Five protons and six neutrons in the 0f7/2 shell with an attraction in J = 4 pairs alone: bounds on the lowest I = 13/2, T = 1/2 level

Five protons and six neutrons occupy one j = 7/2 orbit, a finite basis of 16 states. In MeV,
H = −n₄,
where n_J counts the pairs of angular momentum J = 0, …, 7 (isospin 1 for even J, 0 for odd). The lowest level thus has as many J = 4 pairs as its quantum numbers permit. Bound E, the lowest of the nine levels with total spin I = 13/2 and isospin T = 1/2.

Bounds are rounded outwards (lower ones down, upper ones up). Gaps and percentages come from the printed numbers.

⟨H⟩ depends only on the mean n_J ≥ 0, so minimizing it under any conditions that every state obeys bounds E from below. There are 11·10/2 = 55 pairs, so E ≥ 55·(−1) = −55. Written as a sum over pairs, T² fixes Y = n₀ + n₂ + n₄ + n₆ at T(T + 1)/2 + 3·11·9/8 = 75/2. Likewise I² fixes X = 2 n₁ + 6 n₂ + 12 n₃ + 20 n₄ + 30 n₅ + 42 n₆ + 56 n₇ at I(I + 1) + 11·9·j(j + 1) = 195/4 + 6237/4 = 1608. These sum rules give −37.50, at n₄ = 75/2, n₅ = 61/13 and n₇ = 333/26.

The square of the rank-k multipole operator (k = 2, …, 7) can't be negative. Recoupled into pairs, it is G_k = 11 + 2 Σ R_k(J) n_J ≥ 0, with R_k(J) = −8(−1)^J{7/2 7/2 J; 7/2 7/2 k} (a 6j symbol). The isovector one (k ≥ 1) is G′_k = 33 + 2 (Σ_(J even) − 3 Σ_(J odd)) R_k(J) n_J ≥ 0. The five holes form pairs too. In a channel of w = 2J + 1 (singlet) or 3(2J + 1) (triplet) states, reordering the operators counts h_J = n_J + w(1 − 2·11/16) ≥ 0 of them, so n₀ ≥ 9/8, n₁ ≥ 9/8, n₂ ≥ 45/8, n₃ ≥ 21/8, n₄ ≥ 81/8, n₅ ≥ 33/8, n₆ ≥ 117/8 and n₇ ≥ 45/8. The SO(5) quasi-spin Casimir gives n₀ = [(11 − v)(11 − v)/4 + t(t + 1) − 3/4]/8 at seniority v and reduced isospin t. State counting allows (v, t) = (3, 1/2) and (5, 1/2), with n₀ = 2 and 9/8, so n₀ ≤ 2.

Of these 22 inequalities the minimum violates eleven. Each step imposes the violated one that raises the bound most. Only the closest runners-up are named, and bounds come from the unrounded minima.
1. Imposing n₆ ≥ 117/8 gives E ≥ −22.88, at n₄ = 183/8, n₅ ≈ 17.07, n₆ = 117/8 and n₇ ≈ 0.433. In its place, G₅ (which was −19) would give −25.33, G′₁ (which was −53) would give −28.05 and n₂ ≥ 45/8 would give −31.88.
2. Imposing n₂ ≥ 45/8 gives E ≥ −17.25, at n₂ = 45/8, n₄ = 69/4, n₅ = 365/26, n₆ = 117/8 and n₇ = 45/13. In its place, n₀ ≥ 9/8 would give −21.75, G₅ (which was −0.62) would give −22.48 and n₁ ≥ 9/8 would give no gain.
3. Imposing n₀ ≥ 9/8 gives E ≥ −16.13, at n₀ = 9/8, n₂ = 45/8, n₄ = 129/8, n₅ = 685/52, n₆ = 117/8 and n₇ = 225/52. In its place, n₁ ≥ 9/8 would give no gain.
4. Imposing n₁ ≥ 9/8 gains nothing, but moves the minimum to n₀ = 9/8, n₁ = 9/8, n₂ = 45/8, n₄ = 129/8, n₅ ≈ 10.84, n₆ = 117/8 and n₇ = 72/13.
5. Imposing n₃ ≥ 21/8 gains nothing, but moves the minimum to n₀ = 9/8, n₁ = 9/8, n₂ = 45/8, n₃ = 21/8, n₄ = 129/8, n₅ ≈ 6.39, n₆ = 117/8 and n₇ ≈ 7.36.
Now all 22 hold. The linear program's multipliers give a certificate, in which no term after the first is negative in this sector. Using Σ n_J = 55,
H = −16.125 + h₆ + h₂ + h₀ − (Y − 75/2) ≥ −16.125.
Leaving out one group at a time, the linear program falls to −18.52 without the hole pairs, and can spare seniority, the G′_k, the even-rank G_k or the odd-rank G_k.

Trial states in this sector bound E from above. One of greatest G₂, with n_J ≈ 1.46, 1.47, 7.52, 3.50, 12.02, 4.51, 16.50, 8.02, gives E ≤ −12.02. The best I = 13/2, T = 1/2 vector in 52 determinants (50 ms), with n_J ≈ 1.16, 1.32, 6.23, 3.60, 13.98, 5.26, 16.13, 7.32, gives E ≤ −13.98. The best vector's excess of 2.15 MeV over −16.13 comes from the certificate's terms (multiplier times value in the unrounded state), led by 1·1.51 for h₆ (70%) and 1·0.604 for h₂ (28%).

For O of the form a†a†a† (T1) or a†a†a (T2), the three-body terms of O†O + OO† ≥ 0 cancel, which leaves 37 matrix conditions on the n_J, of size ≤ 8. Another minimum of the linear program violates five, above all T2 at rank 11/2 and isospin 1/2. With all 37, a minimum (uncertified) has n_J ≈ 1.13, 1.13, 6.10, 3.07, 15.53, 5.49, 14.75, 7.82.
conditions | E ≥ | gap | time
sum rules | −37.50 | 1219% | <1 ms
linear program | −16.13 | 111% | 3 ms
+ T1 | −16.13 | 111% | 30 ms
+ T2 | −15.53 | 80% | 40 ms
Gaps to the upper bound are shares of the 1.93 MeV of binding below −12.05, the mean energy of all T = 1/2 states. So −15.53 ≤ E ≤ −13.98 MeV, with the lower bound from the T2 row, whose own certificate isn't printed.

Adding ⟨H⟩ ≤ −13.98 and extremizing each n_J encloses its mean in the true lowest state.
J | linear program | + T1, T2
0 | 1.12 to 2.00 | 1.12 to 1.99
1 | 1.12 to 2.80 | 1.12 to 2.44
2 | 5.62 to 7.29 | 5.62 to 7.08
3 | 2.62 to 5.04 | 2.62 to 4.67
4 | 13.98 to 16.13 | 13.98 to 15.53
5 | 4.12 to 7.29 | 4.12 to 6.61
6 | 14.62 to 16.77 | 14.73 to 16.77
7 | 6.29 to 8.77 | 6.64 to 8.20